Binary alloy on the fcc lattice, with V₁, V₂, V₃ and V₅

The infinite fcc lattice consists of the integer points (x, y, z) with x + y + z even, with metric R² = x² + y² + z². Each site has an occupation n = 0 or 1, and H = Σ V nᵢnⱼ, counting each pair once, with couplings labelled by symmetry class. A solute atom has n = 1, and a host atom n = 0.

class | R² | example | pairs per site
1 | 2 | (0,0,0) to (1,1,0) | 6
2 | 4 | (0,0,0) to (2,0,0) | 3
3 | 6 | (0,0,0) to (2,1,1) | 12
5 | 10 | (0,0,0) to (3,1,0) | 12

Bound the least energy per site E₀ at each concentration θ from 0 to 1/4, for (V₁, V₂, V₃, V₅) = (6, 1, −2, 1), (5, 3, 1, 1) and (6, 6, 2, 1).

With spatial averages θ = ⟨n⟩ and P = ⟨nᵢnⱼ⟩, the energy per site is E = 6V₁P₁ + 3V₂P₂ + 12V₃P₃ + 12V₅P₅. An inequality that holds in every state of a small cluster can be averaged over all the cluster's symmetry images. That makes it a linear constraint on these moments in any configuration, periodic or not. Below, a, b, c, … are the values on a cluster's sites, in order, and brackets give the classes of their pairs. Coexisting domains of two structures attain the chord between their points (θ, E). Kanamori's method proves a chord to be E₀ by writing E minus the chord as a sum of nonnegative terms.

For (6, 1, −2, 1), E = 36P₁ + 3P₂ − 24P₃ + 12P₅. A search of periodic cells suggests these structures, with moments (θ, P₁, P₂, P₃, P₅):
I: the pure host; (0, 0, 0, 0, 0); E = 0
II: solute atoms only at (0,0,0), (2,0,0), (1,2,1), (3,1,2), (3,3,2), (1,2,3), with periods (4,0,0), (0,4,0), (0,0,4) (32-site cell, space group Pm-3n); (3/16, 0, 1/16, 1/16, 0); E = −21/16
III: solute atoms only where 2x + z ≡ 0 mod 4 (4-site cell, D0₂₂ order); (1/4, 0, 1/6, 1/12, 0); E = −3/2

On the tetrahedron a (0,−1,−1), b (2,0,0), c (1,1,0), d (1,0,1) [bc, bd, cd in class 1; ab, ac, ad in 3], the integer N = b+c+d−a has ⟨N⟩ = 2θ and ⟨N²⟩ = 4θ + 6P₁ − 6P₃, so N(N−1) ≥ 0 gives L₁ = θ + 3P₁ − 3P₃ ≥ 0.
On the 8-site cluster a (0,0,0), b (2,0,0), c (−1,1,0), d (1,1,0), e (−1,0,1), f (1,0,1), g (0,1,1), k (2,1,1), add these lines, whose means follow the arrows:
  −(a + b + c + d + e + f + g + k) → −8θ
  ac + ad + ae + af + ag + bd + bf + bk + ce + cg + df + dg + dk + eg + fg + fk → 16P₁
  ab + cd + ef + gk → 4P₂
  ak + bg + cf + de → 4P₃
  bc + be + ck + ek → 4P₅
Over 2⁸ states the least sum is −1, so L₂ = 1 − 8θ + 16P₁ + 4P₂ + 4P₃ + 4P₅ ≥ 0.
On a cluster of 18 sites, optimized weights (not listed), checked on all 2¹⁸ states, give L₃ = 12θ + 32P₁ + 6P₂ − 40P₃ + 21P₅ ≥ 0.
Chord I–II is not proved: E − (−7θ − 3/52) = (25/13)L₁ + (3/52)L₂ + (6/13)L₃ + (189/13)P₁ + (27/13)P₅ ≥ 0 falls 3/52 short, at moments (9/52, 0, 1/26, 3/52, 0) for which no structure was found.
On the tetrahedron a (0,1,−1), b (0,0,0), c (3,1,0), d (1,2,1) [ab in 1; ad, bd, cd in 3; ac, bc in 5], N = a+b+c−d has ⟨N⟩ = 2θ and ⟨N²⟩ = 4θ + 2P₁ − 6P₃ + 4P₅, so N(N−1) ≥ 0 gives L₄ = θ + P₁ − 3P₃ + 2P₅ ≥ 0.
Chord II–III is exact, as E − (−3θ − 3/4) = (15/2)L₁ + (3/4)L₂ + (3/2)L₄ + 6P₅ ≥ 0.

The formation energies E − 27θ are −51/8 (II) and −33/4 (III). A linear program at fixed θ also bounds E₀, starting from the range that the one-site moment leaves each term alone (Fréchet's inequalities). The table gives its bound at the θ of II and III as larger clusters are admitted, and the worst gap there, relative to the 51/16 by which III beats a random arrangement with the same θ, which has E = 27/16.

θ | 3/16 | 1/4 | gap
each term alone (Fréchet) | −9/2 | −6 | 141%
plus L on ≤ 4 sites | −3/2 | −2 | 16%
plus L on ≤ 8 sites | −21/16 | −3/2 | 0
plus L on ≤ 18 sites | −21/16 | −3/2 | 0

For (5, 3, 1, 1), E = 30P₁ + 9P₂ + 12P₃ + 12P₅. The candidates are:
I: θ = 0, E = 0
IV: solute atoms only at (0,0,0), with periods (2,2,0), (2,0,2), (0,2,2) (8-site cell, space group Fm-3m); (1/8, 0, 0, 0, 0); E = 0
V: solute atoms only at (0,0,0), with periods (2,0,0), (0,2,0), (0,0,2) (4-site cell, L1₂ order); (1/4, 0, 1/4, 0, 0); E = 9/4

Chord I–IV is exact, as E = 30P₁ + 9P₂ + 12P₃ + 12P₅ ≥ 0.
On a (1,1,−2), b (0,0,0), c (2,0,0), d (1,1,0), e (0,2,0), f (2,2,0), g (1,0,1), k (0,1,1), l (2,1,1), m (1,2,1), add:
  −2(b + c + e + f) − 4(a + d + g + k + l + m) → −32θ
  4(dg + dk + dl + dm + gk + gl + km + lm) + 2(bd + bg + bk + cd + cg + cl + de + df + ek + em + fl + fm) → 56P₁
  4(ad + gm + kl) + bc + be + cf + ef → 16P₂
  2(ab + ac + ae + af + bl + bm + ck + cm + eg + el + fg + fk) → 24P₃
  4(ag + ak + al + am) → 16P₅
Over 2¹⁰ states the least sum is −4, so L₅ = 1 − 8θ + 14P₁ + 4P₂ + 6P₃ + 4P₅ ≥ 0.
On a cluster of 16 sites, optimized weights (not listed), checked on all 2¹⁶ states, give L₆ = 11 − 81θ + 127P₁ + 37P₂ + 50P₃ + 49P₅ ≥ 0.
Chord IV–V is not proved: E − (18θ − 40/17) = (2/17)L₂ + (16/17)L₅ + (2/17)L₆ + (7/17)P₂ + 2P₅ ≥ 0 falls 7/68 short, at moments (43/204, 7/204, 0, 7/204, 0) for which no structure was found.
The formation energies E − 63θ are −63/8 (IV) and −27/2 (V). At θ = 1/4 the linear program's bound, with Fréchet's inequalities always kept, drops from 555/254 to 21/10 without L₆. No other single L matters there.

For (6, 6, 2, 1), E = 36P₁ + 18P₂ + 24P₃ + 12P₅. The candidates are:
I: θ = 0, E = 0
IV: θ = 1/8, E = 0
VI: solute atoms only at (0,0,0), with periods (1,0,1), (1,2,−1), (−1,2,1) (4-site cell, space group Cmmm); (1/4, 1/24, 0, 1/24, 1/24); E = 3

Chord I–IV is exact, as E = 36P₁ + 18P₂ + 24P₃ + 12P₅ ≥ 0.
On a (0,1,−1), b (1,2,−1), c (0,0,0), d (2,0,0), e (1,1,0), f (3,1,0), g (0,1,1), k (1,2,1), add:
  −(a + b + c + d + e + f + g + k) → −8θ
  ab + ac + ae + be + ce + cg + de + df + eg + ek + gk → 11P₁
  ag + bk + cd + ef → 4P₂
  ad + ak + bc + bd + bf + bg + ck + dg + dk + fk → 10P₃
  af + cf + fg → 3P₅
Over 2⁸ states the least sum is −1, so L₇ = 1 − 8θ + 11P₁ + 4P₂ + 10P₃ + 3P₅ ≥ 0.
On a cluster of 18 sites, optimized weights (not listed), checked on all 2¹⁸ states, give L₈ = 16 − 121θ + 176P₁ + 59P₂ + 102P₃ + 72P₅ ≥ 0.
Chord IV–VI is not proved: E − (24θ − 1332/437) = (360/437)L₅ + (588/437)L₇ + (24/437)L₈ + (2658/437)P₂ + (312/437)P₅ ≥ 0 falls 21/437 short, at moments (87/437, 14/437, 0, 21/874, 0) for which no structure was found.
The formation energies E − 90θ are −45/4 (IV) and −39/2 (VI). At θ = 1/4 the linear program's bound drops from 6033/2029 to 1233/415 without L₆, 411/152 without L₇ and 89/30 without L₈. No other single L matters there.

The searches whose results were kept took 4 s.